Random isotopes in a harmonic square lattice with diagonals: the zero-point energy

Atoms of mass 1 on the infinite square lattice with diagonals (both diagonals of every square are bonds) have one displacement x each. A site has 4 side bonds and 4 diagonal bonds. A bond costs ½K(x_i − x_j)², with K = 1 (side) and 1 (diagonal). Independently, with probability 2/3, each atom has its mass multiplied by 4.
Bound the quantum ground-state energy per atom, e, with ħ = 1.

Bounds and ranges, including those in percent, are rounded outwards (lower ends down, upper ends up). Gaps and other percentages come from the printed bounds.

Let ξ = 1 or 1/4 be the factor on an atom's inverse mass, so that ξ_k = ⟨ξᵏ⟩ = 1/2, 3/8, 11/32, 43/128, 171/512. With D the force-constant matrix in mass-weighted coordinates, e = ½ tr √D per atom. This is 1.379283 to 1.379302 if every ξ = 1, and 0.689641 to 0.689651 if every ξ = 1/4. It is jointly concave in the ξ's and, as a trace norm, jointly convex in their square roots. By Jensen's inequality, the uniform crystal with ξ = 1/2 gives e ≤ 0.97532, and that with ξ = 4/9 = ⟨√ξ⟩² gives e ≥ 0.91952. The latter is also the energy of two pure domains, up to rounding.

At most μ₀ = 1 mode per atom can have ω > 0. The moments μ_k = tr Dᵏ per atom are sums over closed walks on the atoms. Staying has the weight 8/m, and stepping along a bond −K/m. Using one atom j times brings a factor ξ_j:
μ₁ = 8ξ₁ = 4
μ₂ = 64ξ₂ + 8ξ₁² = 26
μ₃ = 512ξ₃ + 192ξ₁ξ₂ − 24ξ₁³ = 209
μ₄ = 4096ξ₄ + 2048ξ₁ξ₃ + 1032ξ₂² − 656ξ₁²ξ₂ + 96ξ₁⁴ = 14541/8
μ₅ = 32768ξ₅ + 20480ξ₁ξ₄ + 20800ξ₂ξ₃ − 5440ξ₁²ξ₃ − 5560ξ₁ξ₂² + 3120ξ₁³ξ₂ − 360ξ₁⁵ = 261469/16

Now 2e sums ω over the modes, and μ_k sums ω²ᵏ. By Hölder's inequality, e ≤ ½√(μ₀μ₁) ≤ 1.0000 and e ≥ ½√(μ₁³/μ₂) ≥ 0.7844. Polynomials that are nonnegative for ω ≥ 0 and have no odd power beyond ω, summed over the modes, do better:
(ω − 1.5)²(ω − 3)²(ω² + 9ω + 24.75) = ω⁶ − 27ω⁴ + 379.6875ω² − 820.125ω + 501.1875 ≥ 0, so 1640.25e ≤ 501.1875μ₀ + 379.6875μ₁ − 27μ₂ + μ₃, or e ≤ 0.9310.
ω(ω − 1.5)²(ω − 3)²(44ω³ + 396ω² + 1251ω + 1458) = 44ω⁸ − 1026ω⁶ + 8322.75ω⁴ − 33716.25ω² + 29524.5ω ≥ 0, so 59049e ≥ 33716.25μ₁ − 8322.75μ₂ + 1026μ₃ − 44μ₄, or e ≥ 0.8964.

Such polynomials with n double roots need the moments up to μ_2n, and the best roots are Gauss nodes. The moments are exact, from an expansion in the fluctuations of ξ with the listed number of terms.
n | μ_2n/μ_(2n−1) | terms | e ≥ | e ≤ | gap/upper bound | seconds from n − 1 to n
2 | 8.70 | 654 | 0.897 | 0.930 | 3.5% | 0.006
3 | 9.16 | 6184 | 0.9119 | 0.9253 | 1.4% | 0.02
4 | 9.39 | 51570 | 0.9158 | 0.9228 | 0.76% | 0.1
5 | 9.56 | 405814 | 0.9185 | 0.9221 | 0.39% | 1
6 | 9.69 | 3106658 | 0.91940 | 0.92172 | 0.25% | 11
The moments haven't caught up with the lower bound from uniform crystals, and 0.91952 ≤ e ≤ 0.92172.

The random mixture lies at most 0.24% above two pure domains. At other probabilities, with n = 5 or the domains for the lower bound:
probability | μ₁ | μ₂ | e ≥ | e ≤ | excess over domains
0.1 | 7.4 | 64.845 | 1.31031 (domains) | 1.31164 | at most 0.11%
0.25 | 6.5 | 54.28125 | 1.20687 (domains) | 1.20908 | at most 0.19%
0.5 | 5 | 37.125 | 1.03446 (domains) | 1.03717 | at most 0.27%
0.75 | 3.5 | 20.53125 | 0.86205 (domains) | 0.86434 | at most 0.27%
0.9 | 2.6 | 10.845 | 0.75860 (domains) | 0.76008 | at most 0.20%